The saturation field of the spin-(1, ½) Heisenberg dimerized J₁–J₂ chain

Each cell n ∈ ℤ has spins aₙ and bₙ of lengths 1 and ½ (ħ = 1), and

H = H₀ − h Sᶻ_total, with H₀ = Σₙ [aₙ·bₙ + 1.5 bₙ·aₙ₊₁ + 0.75 (aₙ·aₙ₊₁ + bₙ·bₙ₊₁)].

Bracket h_sat, the least h at which the polarized state is a ground state.

Upper bounds are rounded up, after adding a tiny safety margin.

The polarized state has ⟨H₀⟩ = 1/2 + 1.5 × 1/2 + 0.75 × 1 + 0.75 × 1/4 = 2.1875 per cell. A magnon (one spin lowered by a step) of momentum k costs an eigenvalue of h + T, where the Hermitian matrix T has

T_aa = −2.75 + 1.5 cos k, T_bb = −3.25 + 0.75 cos k, T_ab = √2 (0.5 + 0.75 e^(−ik)).

With u = cos k, det(h + T) = h² + 2.25uh − 6h + 1.125u² − 8.4375u + 7.3125. This is h(h − 3.75) at k = 0 and (h − 4.5)(h − 3.75) at k = π. Over all k, the largest root in h occurs at k ≈ 0.797π. Below it a magnon lowers the energy, so h_sat ≥ h₁ = (39 − 12√3)/4 ≈ 4.553848.

For each spin let ν = s − Sᶻ and β = S⁺/√(2s). Then, summing the quadratic form over sites, H = const + β†(h + T)β + V, with

V = Σₙ [ν(aₙ)ν(bₙ) + 1.5 ν(bₙ)ν(aₙ₊₁) + 0.75 [ν(aₙ)ν(aₙ₊₁) + ν(bₙ)ν(bₙ₊₁)] + (h − 2.75) ν(aₙ)(ν(aₙ) − 1)/2].

Every part is nonnegative at h₁, so h_sat = h₁ exactly.

For comparison, H is the sum of the translates of

K = a₂·b₂ + (3/4) (b₁·a₂ + b₂·a₃ + a₂·a₃ + b₁·b₂) − h[(1/2) (aᶻ₂ + aᶻ₃ + bᶻ₁ + bᶻ₂)],

whose polarized state lies below all its states with 1, 2, 3 and 4 magnons beyond h ≈ 5.25000, 4.125, 3.000 and 2.062 respectively (no larger number needs more than the highest of these), so h_sat ≤ 5.25001. Adding to K the best terms that cancel between translates gives 4.55385.

With coupling g on aₙ·aₙ₊₁ + bₙ·bₙ₊₁, the cluster b₁…a₄ confirms each h₁ as h_sat to 0.00001:

g | h₁ | reached at
−0.75 | 3.75 | k = 0
0.375 | (63 − 4√143)/4 ≈ 3.7917 | k ≈ 0.420π
1.125 | (21 + √6)/4 ≈ 5.8624 | k = π
1.5 | (51 + √57)/8 ≈ 7.3187 | k = π
2.25 | (69 + √177)/8 ≈ 10.2880 | k = π
3 | (87 + 3√41)/8 ≈ 13.2762 | k = π